Bottom of the lowest band, from local energies, in a tetragonal lattice with space group P4₃22

A particle in the infinite continuum has H = −∇² + V, where

V = −0.1 C₁ − 0.1 C₂
C₁ = cos x + cos y
C₂ = sin x sin z + sin y cos z

The coordinates are the phases bᵢ·r of the cell's reciprocal basis, so ∇² = ∂x² + ∂y² + 1.5∂z², with energies in units of ħ²b₁²/2m. Reciprocal vectors G = (h, j, l) have integer entries, and |G|² = h² + j² + 1.5l². Bound the least energy E₀, which is measured from V's mean.

Bounds are rounded outwards (lower ones down, upper ones up). Percentages come from the printed numbers.

Term by term V ≥ −(0.1×2 + 0.1×2) = −0.4, and subdividing the cell proves V ≥ v = −0.245. To improve on E₀ ≥ −0.245, write H = (∇ + ∇S)†·(∇ + ∇S) + ε, with S real and periodic. Here ε = V + ∇²S − |∇S|² is the local energy of exp(−S). The first term is nonnegative and annihilates exp(−S), so min ε ≤ E₀ ≤ max ε (Barta).

Build S from C₁ and C₂. Each symmetrized wave C below has −∇²C = tC, so its coefficient in ∇Cᵢ·∇Cⱼ is that in CᵢCⱼ times (tᵢ + tⱼ − t)/2.

wave | t | size at most
C₁ | 1 | 2
C₂ | 2.5 | 2
C₃ = cos x cos y | 2 | 1
C₄ = cos x sin y cos z + sin x cos y sin z | 3.5 | 2
C₅ = cos 2x + cos 2y | 4 | 2
C₆ = sin 2x sin z + sin 2y cos z | 5.5 | 2
C₇ = sin x sin y sin 2z | 8 | 1
C₈ = cos 2x cos 2z − cos 2y cos 2z | 10 | 2

C₁² = 1 + 2 C₃ + (1/2) C₅, so |∇C₁|² = 1 − (1/2) C₅
C₁C₂ = C₄ + (1/2) C₆, so ∇C₁·∇C₂ = −(1/2) C₆
C₂² = 1/2 − (1/4) C₅ + C₇ + (1/4) C₈, so |∇C₂|² = 5/4 − (1/8) C₅ − (3/2) C₇ − (5/8) C₈

For S = s₁C₁ + s₂C₂, ε has mean −s₁² − 1.25 s₂², and its terms include C₁ times −0.1 − s₁ and C₂ times −0.1 − 2.5 s₂.

The coefficients −0.1 and −0.04 would make ∇²S cancel V. Taking just that, S = −0.1 C₁ − 0.04 C₂ gives
ε = −0.012 + 0.0052 C₅ + 0.004 C₆ + 0.0024 C₇ + 0.001 C₈.
The waves add up to at most 0.02280 in size, so E₀ ≥ −0.0348.

Tuned for the true minimum, S = −0.095 C₁ − 0.039 C₂ gives
ε = −0.01092625 − 0.005 C₁ − 0.0025 C₂ + 0.004702625 C₅ + 0.003705 C₆ + 0.0022815 C₇ + 0.000950625 C₈.
At (π/2, π/2, 0), ε ≈ −0.0228, and subdivision proves −0.0251 ≤ ε ≤ 0.011 everywhere.

Since min ε is concave in S, it can be maximized numerically, and then proved by subdivision. The listed waves join S in order of their terms' sizes in the last ε above. The shortfall is measured from the upper end of −0.01194373 ≤ E₀ ≤ −0.01194372, which Ritz's method and a Schur complement give in 625 fully symmetric functions (the ground state is positive, so it has that symmetry).

waves in S | rounded coefficients of C₁, C₂ | E₀ ≥ | relative shortfall | time
C₁ and C₂ | −0.095, −0.039 | −0.0251 | 110% | 57 ms
+ C₅, C₆ | −0.100, −0.040 | −0.0144 | 21% | 0.2 s
+ C₃, C₄, C₇, C₈ | −0.100, −0.040 | −0.01257 | 5.2% | 0.3 s
+ 8 more from the previous row's ε | −0.100, −0.040 | −0.011989 | 0.38% | 1.1 s
+ 16 more from the previous row's ε | −0.100, −0.040 | −0.0119455 | 0.015% | 1.1 s

Second-order perturbation theory gives −0.1²×1/1 − 0.1²×(1/2)/2.5 ≈ −0.01200, which is provably too low, by about 0.47% of |E₀|.

Scale V by λ, and compare the first row's bound and relative shortfall with those of the Schur complement on the 4 functions of least t, which lowers λV among the rest to a floor proved afresh for each λ. Barta's bounds use the unrounded coefficients.

λ | E₀ at most | floor of λV | rounded coefficients in S | Barta | Schur
1 | −0.01194372 | −0.245 | −0.095, −0.039 | −0.0251 (110%) | −0.0119453 (0.013%)
4 | −0.1794 | −0.98 | −0.29, −0.14 | −0.297 (66%) | −0.1808 (0.78%)
16 | −1.84 | −3.92 | −0.66, −0.39 | −2.19 (19%) | −2.18 (18%)

The Schur bound is the higher at each of these depths.